Matching powers in a factorization for a quartic potential in four dimensions

(a) A particle in four dimensions has H = −∇² + V with V = r⁴ + r³ + r²/2 − 9r (ħ²/2m = 1). E₀ is its lowest energy with angular momentum ℓ = 2. Choose the factorization so as to cancel as much of V as possible. Does it give E₀ exactly?
(b) As in (a), with V = 9r⁴/4 + 3r³/2 + r²/2 − 27r/2.
(c) As in (a), with V = 4r⁴ + 2r³ + r²/2 − 18r.

Bounds are rounded outwards (lower ones down, upper ones up). Gaps and percentages come from the rounded numbers as printed.

(a) Writing ψ = r²Yf(r), with Y a spherical harmonic, makes f a radial function in 8 dimensions, with ∇²f = f″ + 7f′/r and weight r⁷.

For real W(r), integrating ‖f′ + Wf‖² by parts gives H = A†A + U, with A = d/dr + W and U = V + div W − W², where div W = W′ + 7W/r (it is enough to treat f that vanish near r = 0). As A†A ≥ 0, E₀ ≥ inf U, and a number lies under U if the difference can be written with no negative term. Take W = ar² + br, and cancel the coefficients in U of
  r⁴: 1 − a² = 0, take a = 1
  r³: 1 − 2ab = 1 − 2b = 0, so b = 1/2

With W = r² + r/2,
  div W = 9r + 4 and W² = r⁴ + r³ + r²/4
  U = r²/4 + 4
  U − 4 = r²/4 ≥ 0
so E₀ ≥ 4, though not with equality, as U isn't constant.

It pays to cancel less. For W = 49r²/50 + 57r/100,
  div W = 441r/50 + 114/25 and W² = 2401r⁴/2500 + 2793r³/2500 + 3249r²/10000
  U = 99r⁴/2500 − 293r³/2500 + 1751r²/10000 − 9r/50 + 114/25
  U − 223/50 = (99/2500)r²(r − 293/198)² + (35/396)(r − 891/875)² + 731/87500 ≥ 0
so E₀ ≥ 223/50 = 4.46.

Upper bound. The mean energy of any trial state is at least E₀. The state f = e^(−a²r²/2) has ⟨rⁿ⁺²⟩/⟨rⁿ⟩ = (n + 8)/(2a²) and ⟨r⟩ = 35√π/(32a), and kinetic energy 4a². So ⟨H⟩ = 4a² + 20/a⁴ + 315√π/(64a³) + 2/a² − 315√π/(32a), which has a minimum near a = 1.45, and a = 3/2 gives E₀ ≤ 9 + 320/81 + 35√π/24 + 8/9 − 105√π/16 < 4.80.

So 4.46 ≤ E₀ ≤ 4.80, a gap of 3.1% of the height above the bottom of the well (11.0). Numerically (uncertified) E₀ ≈ 4.494. On the same scale the lower bounds 4.00 and 4.46 miss it by 4.5% and 0.31%, and the upper by 2.8%.

(b) Take W = ar² + br, and cancel the coefficients in U of
  r⁴: 9/4 − a² = 0, take a = 3/2
  r³: 3/2 − 2ab = 3/2 − 3b = 0, so b = 1/2

With W = 3r²/2 + r/2,
  div W = 27r/2 + 4 and W² = 9r⁴/4 + 3r³/2 + r²/4
  U = r²/4 + 4
  U − 4 = r²/4 ≥ 0
so E₀ ≥ 4, though not with equality, as U isn't constant.

It pays to cancel less. For W = 37r²/25 + 14r/25,
  div W = 333r/25 + 112/25 and W² = 1369r⁴/625 + 1036r³/625 + 196r²/625
  U = 149r⁴/2500 − 197r³/1250 + 233r²/1250 − 9r/50 + 112/25
  U − 35/8 = (149/2500)r²(r − 197/149)² + (27/350)(r − 7/6)² + 529r²/104300 ≥ 0
so E₀ ≥ 35/8 = 4.375.

Upper bound. The state f = e^(−a²r²/2) has ⟨rⁿ⁺²⟩/⟨rⁿ⟩ = (n + 8)/(2a²) and ⟨r⟩ = 35√π/(32a), and kinetic energy 4a². So ⟨H⟩ = 4a² + 45/a⁴ + 945√π/(128a³) + 2/a² − 945√π/(64a), which has a minimum near a = 1.62, and a = 5/3 gives E₀ ≤ 100/9 + 729/125 + 5103√π/3200 + 18/25 − 567√π/64 < 4.787.

So 4.375 ≤ E₀ ≤ 4.787, a gap of 3.0% of the height above the bottom of the well (13.7). Numerically (uncertified) E₀ ≈ 4.3952. On the same scale the lower bounds 4.000 and 4.375 miss it by 2.9% and 0.15%, and the upper by 2.9%.

(c) Take W = ar² + br, and cancel the coefficients in U of
  r⁴: 4 − a² = 0, take a = 2
  r³: 2 − 2ab = 2 − 4b = 0, so b = 1/2

With W = 2r² + r/2,
  div W = 18r + 4 and W² = 4r⁴ + 2r³ + r²/4
  U = r²/4 + 4
  U − 4 = r²/4 ≥ 0
so E₀ ≥ 4, though not with equality, as U isn't constant.

It pays to cancel less. For W = 99r²/50 + 11r/20,
  div W = 891r/50 + 22/5 and W² = 9801r⁴/2500 + 1089r³/500 + 121r²/400
  U = 199r⁴/2500 − 89r³/500 + 79r²/400 − 9r/50 + 22/5
  U − 863/200 = (199/2500)r²(r − 445/398)² + (39/398)(r − 597/650)² + 19/8125 ≥ 0
so E₀ ≥ 863/200 = 4.315.

Upper bound. The state f = e^(−a²r²/2) has ⟨rⁿ⁺²⟩/⟨rⁿ⟩ = (n + 8)/(2a²) and ⟨r⟩ = 35√π/(32a), and kinetic energy 4a². So ⟨H⟩ = 4a² + 80/a⁴ + 315√π/(32a³) + 2/a² − 315√π/(16a), which has a minimum near a = 1.76, and a = 7/4 gives E₀ ≤ 49/4 + 20480/2401 + 90√π/49 + 32/49 − 45√π/4 < 4.749.

So 4.315 ≤ E₀ ≤ 4.749, a gap of 2.7% of the height above the bottom of the well (16.1). Numerically (uncertified) E₀ ≈ 4.3351. On the same scale the lower bounds 4.000 and 4.315 miss it by 2.1% and 0.12%, and the upper by 2.6%.